Delsarte–Yudin bounds for 30 axes on ℝP² with the logarithmic repulsion −ln r

N = 30 undirected axes in ℝ³ act as classical particles. Two at an angle θ have the distance r = sin θ. The energy E sums −ln r over all 435 pairs, and E₀ is its minimum.

Bounds are rounded outwards (lower ones down, upper ones up). Gaps come from the printed bounds, and shares of the gap are rounded so that they add up.

With t = cos²θ, a pair has f(t) = −½ ln(1 − t). The zonal polynomials of ℝP² are P₁ = (3t − 1)/2, P₂ = (35t² − 30t + 3)/8, P₃ = (231t³ − 315t² + 105t − 5)/16, P₄ = (6435t⁴ − 12012t³ + 6930t² − 1260t + 35)/128, P₅ = (46189t⁵ − 109395t⁴ + 90090t³ − 30030t² + 3465t − 63)/256, … By the addition theorem, each structure factor S_k = 1 + (1/15) Σ_pairs P_k(t) is a sum of squares. For h = Σ c_k P_k,
E = 450 c₀ − 15 h(1) + Σ_pairs (f − h) + 15 Σ_(k≥1) c_k S_k,
so E₀ ≥ 450 c₀ − 15 h(1) if h ≤ f and c₁, c₂, … ≥ 0.

Where should h touch f? The uniform moments are ⟨t^j⟩ = 1/3, 1/5, 1/7, 1/9, 1/11, 1/13, 1/15, … If S₁ to S_m vanished, a particle's 29 partners would have Σ t^j = 30⟨t^j⟩ − 1 = 9, 5, 23/7, 7/3, 19/11, 17/13, 1, … up to j = m. Rule m, the Gauss or Radau quadrature for these sums, puts w partners at each root t of a polynomial. As f's derivatives are nonnegative, its Hermite interpolant there is an h ≤ f. Each has c_k ≥ 0, and proves E₀ ≥ 15 Σ w f. The last column is the rule's own 1 + Σ w P_(m+1)(t), which no real configuration can make negative. All entries are calculated from the unrounded t and w.
m | polynomial | t (w) | f(t) | lower bound | S_(m+1)
1 | 29t − 9 | 9/29 (29) | 0.1858 | 80.8 | −9.7
2 | t(9t − 5) | 0 (12.8), 5/9 (16.2) | 0, 0.4055 | 98.52 | −7.3
3 | 14t² − 11t + 1 | 0.105 (18.66), 0.681 (10.34) | 0.05542, 0.5710 | 104.10 | −5.5
4 | t(21t² − 21t + 4) | 0 (8), 0.256 (13.57), 0.744 (7.43) | 0, 0.1479, 0.6812 | 105.991 | −3.6
5 | 231t³ − 273t² + 77t − 3 | 0.046 (12.69), 0.364 (10.24), 0.772 (6.07) | 0.02368, 0.2262, 0.7385 | 106.530 | −0.97
6 | t(1287t³ − 1617t² + 525t − 35) | 0 (4.18), 0.090 (9.81), 0.391 (9.16), 0.776 (5.85) | 0, 0.04697, 0.2480, 0.7475 | 106.5823 | 4.5
At m = 7, 429t⁴ − 462t² + 168t − 7 has a root outside (0, 1). Rule 6 has S₈ = 3.6, S₉ = −3.9, S₁₀ = 2.5, S₁₁ = −0.52, S₁₂ = 1.6.

For an explicit h of degree 4, round the nodes to 0, 0.25, 0.25, 0.75, 0.75 (doubled where h is tangent). Calculated unrounded and shown to 5 decimals, f's divided differences are
order 0: 0, 0.14384, 0.14384, 0.69315, 0.69315
order 1: 0.57536, 0.66667, 1.09861, 2
order 2: 0.36521, 0.86389, 1.80278
order 3: 0.66491, 1.87777
order 4: 1.61715
h = 0.57536t + 0.36521t(t − 0.25) + 0.66491t(t − 0.25)² + 1.61715t(t − 0.25)²(t − 0.75)
= 0.44981t + 0.74026t² − 1.35653t³ + 1.61715t⁴
= 0.28388 + 0.73031 P₁ + 0.28921 P₂ + 0.11513 P₃ + 0.03217 P₄.
Here f − h = t(t − 0.25)²(t − 0.75)² f⁽⁵⁾(ξ)/120 ≥ 0, h(1) = 1.4507 and E₀ ≥ 105.98.

Rule 6 violates S₉ ≥ 0. Linear programs go further, with h ≤ f proved in interval arithmetic.
degree | k > 6 held at S_k ≈ 0 | nearest shells t (w) with w ≥ 0.01, uncertified | lower bound | next S_k ≤ −0.002 (k ≤ 22) | seconds
9 | 9 | 0.157 (5.37), 0.403 (8.4), 0.777 (5.8) | 106.5887 | S₁₀ = −2.5 | 0.06
10 | 9, 10 | 0.271 (4.83), 0.429 (6.22), 0.777 (5.74) | 106.5944 | S₁₁ = −1.2 | 0.05
11 | 9, 10, 11 | 0.322 (6.3), 0.458 (4.03), 0.778 (5.7) | 106.5968 | S₂₁ = −1.5 | 0.07
21 | 9, 10, 11, 17, 18, 21 | 0.33 (5.71), 0.461 (3.82), 0.778 (5.7) | 106.5969 | – | 0.09

The best of 1000 numerical descents has, numerically, the point group Th, 4 kinds of site (12 + 6 + 6 + 6) and the Delaunay coordinations 5 (×6), 6 (×24), with t from 0.002 to 0.814. Its verified energy gives 106.5969 ≤ E₀ ≤ 106.6549. Random positions average 133.48, so the correlation energy (the amount that the upper bound saves) is 26.83. Relative to the correlation energy, the gap is 96% at degree 1, 30% at 2, 9.5% at 3, 2.5% at 4, 0.47% at 5, 0.27% at 6, 0.25% at 9, 0.23% at 10, 0.22% at 11 and 0.22% at 21.

Of the remaining gap of 0.0580, Σ (f − h) supplies 31.5% (all shares are uncertified, and from unrounded values). Here the trial's pairs are assigned to the relaxed optimum's nearest shell in t:
r | partners, relaxed | partners, trial | share of gap
0.471 | 5.70 | 5.8 | 30.7%
0.734 | 3.82 | 4.2 | 0.5%
0.819 | 5.71 | 2.8 | 0.1%
0.843 | 0.77 | 3.6 | 0.1%
0.950 | 4.83 | 2.8 | under 0.1%
0.977 | 3.63 | 6.8 | under 0.1%
0.992 | 4.55 | 3 | 0.1%
The S_k supply 68.5%, with 3.2% from those that the next table leaves out. Forbidding P_k at degree 21 adds the last column to the relative gap. A 0 means zero within the solvers' tolerance.
k | c_k | relaxed S_k | trial S_k | share of gap | loss
1 | 0.757 | 0 | 0 | 0% | 345%
2 | 0.325 | 0 | 0.00066 | 5.5% | 81%
4 | 0.0660 | 0 | 0.0011 | 1.9% | 7.4%
5 | 0.0229 | 0 | 0.054 | 31.8% | 1.9%
6 | 0.00493 | 0 | 0.17 | 21.5% | 0.13%
7 | 0 | 5.2 | 4.9 | 0% | 0
8 | 0 | 0.96 | 0.72 | 0% | 0
9 | 0.000579 | 0 | 0.31 | 4.6% | 0.036%

No slack term can exceed the gap, so a ground state has every r ≥ 0.28 (by interval bounds on the last f − h; the trial's least is 0.431) and S₁ ≤ 0.0580/(15c₁) ≤ 0.0052.